A ladder of bounds on the lowest ¹Σ⁺, ³Σ⁺ and ³Π levels of CH⁵⁺ at R = 0.8 bohr

Two electrons move in the continuum around fixed nuclei: C and H are a distance R apart, where R = 0.8. In atomic units Ĥ = h₁ + h₂ + 1/r₁₂, with h = −∇²/2 − 6/r_C − 1/r_H. Energies omit the nuclear repulsion, 6/0.8 = 7.5. The point group is C∞v, of whose rotations about the z axis only multiples of 45° are used to sort the states. In each of the sectors ¹Σ⁺ (totally symmetric), ³Σ⁺ and ³Π (transforming like x), the levels are E₀ ≤ E₁ ≤ …, with each multiplet counted once. Enclose E₀.

Bounds are rounded outwards (lower ones and ρ down, upper ones up). Percentage gaps come from the printed numbers.

The simplest bound unites the centres. With the hydrogen-like g_A = −∇²/2 − 7/r_A, h = (6/7)g_C + (1/7)g_H, so dropping the repulsion and filling each g's shells gives at least −49 for singlets (1s²) and −30.625 for triplets (1s 2s). The states of h below −2.1 are counted by the eigenvalues above 1 of its Birman–Schwinger kernel. Expanding that in 1300 Sturmians, with a bound on the rest, shows that eigenvalue number 15 is at most 0.881, so there are only 14: 6×σ + 3×π + δ. Gaussian orbitals |i⟩ approximate those, and 3×π + 5×σ + δ more, marked °, allow for correlation. Bounds on their residuals prove h ≥ Σ eᵢ|i⟩⟨i| − 2.1(1 − P), where P projects on all 27. These are the main ones used below, with their radius about the centre of charge, their mean inverse distance from each kind of centre (which shows where they sit) and their e:

orbital | √⟨r²⟩ | ⟨1/r_C⟩ | ⟨1/r_H⟩ | e
1σ | 0.309 | 6.00 | 1.26 | −19.256
2σ | 0.828 | 1.59 | 2.04 | −6.319
1π | 0.868 | 1.56 | 1.04 | −5.505
3σ | 1.05 | 1.55 | 0.75 | −5.242
4σ | 1.5 | 0.86 | 1.02 | −2.900
5σ | 1.9 | 0.73 | 0.81 | −2.749
2π | 1.6 | 0.78 | 0.81 | −2.744
3π | 2.0 | 0.72 | 0.56 | −2.536
4π° | 1.6 | 1.21 | 0.78 | −0.836

¹Σ⁺ has 11·12/2 (σ⊗σ) + 6·7/2 (π⊗π) + 2·3/2 (δ⊗δ) = 90 configurations. ³Σ⁺ has 11·10/2 (σ⊗σ) + 6·5/2 (π⊗π) + 2·1/2 (δ⊗δ) = 71 configurations. ³Π has 11·6 (σ⊗π) + 6·2 (π⊗δ) = 78 configurations. Without repulsion a configuration has its bare energy, the sum of its e. A state with an electron outside P is only known to lie above −19.256 − 2.1 = −21.356, a ceiling on every bound from these orbitals. Bazley's projection restores part of the repulsion: by Cauchy–Schwarz, 1/r₁₂ is at least the operator that is (Q r₁₂ Q)⁻¹ on a set Q of configurations and 0 elsewhere, so that replacement lowers every level.

Alone in Q, a configuration is lifted by 1/⟨r₁₂⟩, which is less than its true ⟨1/r₁₂⟩, while the others stay at their bare energies. The lowest few are:

sector | configuration | bare | ⟨r₁₂⟩ | bare + 1/⟨r₁₂⟩ | ⟨1/r₁₂⟩
¹Σ⁺ | (1σ)² | −19.256 − 19.256 = −38.512 | 0.3648 | −35.77 | 3.75
¹Σ⁺ | 1σ 2σ | −19.256 − 6.319 = −25.575 | 0.8419 | −24.39 | 1.60
¹Σ⁺ | 1σ 3σ | −19.256 − 5.242 = −24.498 | 0.9442 | −23.44 | 1.49
¹Σ⁺ | 1σ 4σ | −19.256 − 2.900 = −22.156 | 1.484 | −21.48 | 0.867
³Σ⁺ | 1σ 2σ | −19.256 − 6.319 = −25.575 | 0.8829 | −24.44 | 1.34
³Σ⁺ | 1σ 3σ | −19.256 − 5.242 = −24.498 | 0.9693 | −23.47 | 1.23
³Σ⁺ | 1σ 4σ | −19.256 − 2.900 = −22.156 | 1.489 | −21.48 | 0.826
³Σ⁺ | 1σ 5σ | −19.256 − 2.749 = −22.005 | 1.845 | −21.46 | 0.673
³Π | 1σ 1π | −19.256 − 5.505 = −24.761 | 0.8616 | −23.60 | 1.40
³Π | 1σ 2π | −19.256 − 2.744 = −22.000 | 1.565 | −21.36 | 0.764
³Π | 1σ 3π | −19.256 − 2.536 = −21.792 | 1.901 | −21.27 | 0.678
³Π | 1σ 4π° | −19.256 − 0.836 = −20.092 | 1.411 | −19.38 | 1.11

With Q made of all configurations of the lowest orbitals (11 s in all), each sector's first two levels are bounded as follows:

orbitals | size of Q in ¹Σ⁺ | E₀ ≥ | E₁ ≥ | size of Q in ³Σ⁺ | E₀ ≥ | E₁ ≥ | size of Q in ³Π | E₀ ≥ | E₁ ≥
1 | 1 | −35.771 | −25.575 | 0 | −25.575 | −24.498 | 0 | −24.761 | −22.000
2 | 3 | −35.734 | −24.498 | 1 | −24.498 | −24.443 | 0 | −24.761 | −22.000
4 | 4 | −35.727 | −24.498 | 1 | −24.498 | −24.443 | 2 | −23.598 | −22.000
5 | 7 | −35.674 | −24.359 | 3 | −24.437 | −23.454 | 3 | −23.593 | −22.000
7 | 16 | −35.663 | −24.310 | 10 | −24.402 | −23.451 | 5 | −23.592 | −22.000
14 | 28 | −35.647 | −24.308 | 18 | −24.399 | −23.418 | 21 | −23.549 | ceiling
19 | 56 | −35.539 | −24.226 | 42 | −24.348 | −23.360 | 40 | −23.491 | ceiling
27 | 90 | −35.167 | −24.134 | 71 | −24.302 | −23.322 | 78 | −23.440 | ceiling

For a normalized ψ of K symmetrized correlated Gaussians, λ = ⟨Ĥ⟩ is an upper bound and r = (Ĥ − λ)ψ is the residual. If λ < ρ ≤ E₁, then (Ĥ − E₀)(Ĥ − ρ) ≥ 0, which gives Temple's E₀ ≥ λ − ‖r‖²/(ρ − λ). Even with half its kinetic energy, h is certified to stay above −38. So with T the electrons' kinetic energy and any s > 0, Ĥ + c ≥ (T + s)/2 for c = 76 + s/2. Dividing the product by Ĥ + c discounts the residual's short wavelengths, and gives the weighted bound E₀ ≥ λ − μ(ρ + c)/(ρ − λ) for a certified μ ≥ 2⟨r|(T + s)⁻¹|r⟩. Both norms are rounded up far enough to cover the rounding of λ.

¹Σ⁺ has ρ = −24.134, s = 20 and c = 86:

K | λ | ‖r‖² | μ | Temple's bound | weighted bound | seconds
2 | −34.157 | 632 | 1.63 | −97.3 | −44.219 | 0.1
4 | −34.746 | 394 | 0.398 | −71.9 | −37.067 | 0.2
8 | −34.898 | 146 | 0.0456 | −48.5 | −35.161 | 0.4
16 | −34.9147 | 92.2 | 0.00719 | −43.47 | −34.9560 | 0.9
32 | −34.91741 | 26.1 | 0.000439 | −37.34 | −34.91993 | 1.8
64 | −34.917575 | 8.52 | 2.53×10⁻⁵ | −35.708 | −34.917721 | 4.4
128 | −34.9175843 | 6.24 | 2.16×10⁻⁶ | −35.497 | −34.9175967 | 12

In the last row ρ − λ = 10.7835843, so the weighted bound subtracts 2.16×10⁻⁶·61.866/10.7835843 ≤ 0.0000124.

³Σ⁺ has ρ = −23.322, s = 20 and c = 86:

K | λ | ‖r‖² | μ | Temple's bound | weighted bound | seconds
4 | −23.923 | 292 | 0.452 | −509.8 | −71.062 | 0.2
8 | −24.177 | 183 | 0.167 | −238.3 | −36.420 | 0.4
16 | −24.267 | 89.2 | 0.0335 | −118.7 | −26.489 | 0.9
32 | −24.284 | 54.3 | 0.00510 | −80.8 | −24.617 | 2.2
64 | −24.2864 | 15.9 | 0.000361 | −40.8 | −24.3099 | 5.0
128 | −24.28661 | 7.81 | 5.99×10⁻⁵ | −32.39 | −24.29051 | 13
256 | −24.286629 | 5.58 | 1.06×10⁻⁵ | −30.08 | −24.287318 | 39

In the last row ρ − λ = 0.964629, so the weighted bound subtracts 1.06×10⁻⁵·62.678/0.964629 ≤ 0.000689.

³Π has ρ = −21.356, s = 20 and c = 86 (its Gaussians also reach ³Φ, which Bazley's bound puts above −21.356):

K | λ | ‖r‖² | μ | Temple's bound | weighted bound | seconds
2 | −22.665 | 364 | 1.25 | −300.8 | −84.396 | 0.1
4 | −23.233 | 264 | 0.349 | −163.9 | −35.253 | 0.3
8 | −23.397 | 145 | 0.0577 | −94.5 | −25.225 | 0.7
16 | −23.421 | 58.6 | 0.00804 | −51.8 | −23.673 | 1.5
32 | −23.4255 | 26.2 | 0.000956 | −36.1 | −23.4554 | 3.1
64 | −23.42587 | 9.76 | 0.000127 | −28.15 | −23.42984 | 7.4
128 | −23.42590 | 7.21 | 3.49×10⁻⁵ | −26.91 | −23.42699 | 20

In the last row ρ − λ = 2.06990, so the weighted bound subtracts 3.49×10⁻⁵·64.644/2.06990 ≤ 0.00109.

Here are the lower bounds together. In brackets is each one's gap to the best upper bound, relative to the ionization energy (the ion's ground energy, from a separate trial function, less this level's upper bound: −19.255 + 34.917 = 15.662 for ¹Σ⁺, −19.255 + 24.286 = 5.031 for ³Σ⁺, −19.255 + 23.425 = 4.170 for ³Π).

method | ¹Σ⁺ | ³Σ⁺ | ³Π
united centres | −49 (90%) | −30.625 (126%) | −30.625 (173%)
bare | −38.512 (23%) | −25.575 (26%) | −24.761 (32%)
Bazley, one configuration | −35.771 (5.4%) | −24.498 (4.2%) | −23.601 (4.2%)
Bazley, 27 orbitals | −35.167 (1.6%) | −24.302 (0.31%) | −23.440 (0.34%)
Temple | −35.497 (3.7%) | −30.08 (115%) | −26.91 (84%)
weighted | −34.9175967 (0.000079%) | −24.287318 (0.014%) | −23.42699 (0.026%)
E₀ ∈ | [−34.9175967, −34.9175843] | [−24.287318, −24.286629] | [−23.42699, −23.42590]

³Σ⁺ − ¹Σ⁺ is in [10.6302663, 10.6309677], and the first row whose bound on ³Σ⁺ proves that order is "united centres". ³Π − ¹Σ⁺ is in [11.4905943, 11.4916967], and the first row whose bound on ³Π proves that order is "united centres". Adding 7.5 for the centres puts ¹Σ⁺ above −27.418, at least 4.929 above separated ground-state C⁴⁺ + H⁺ (at most −(6 − 5/16)² ≤ −32.347, by a screened 1s² trial function). Adding 7.5 for the centres puts ³Σ⁺ above −16.788, at least 1.712 above separated ground-state C⁵⁺ + H (−18 − 1/2 = −18.5). The lowest triplet is ³Σ⁺, as the same methods give ³Π ≥ −23.42699 and at least −21.356 in every other sector. The last trial functions have these means, which are not bounds (Σ runs over the electrons, and equivalent centres are averaged):

state | kinetic energy | r₁₂ | 1/r₁₂ | Σ1/r_C | Σ1/r_H
¹Σ⁺ | 32.382 | 0.396 | 3.437 | 11.368 | 2.526
³Σ⁺ | 22.306 | 0.961 | 1.229 | 7.431 | 3.236
³Π | 21.643 | 0.959 | 1.263 | 7.347 | 2.249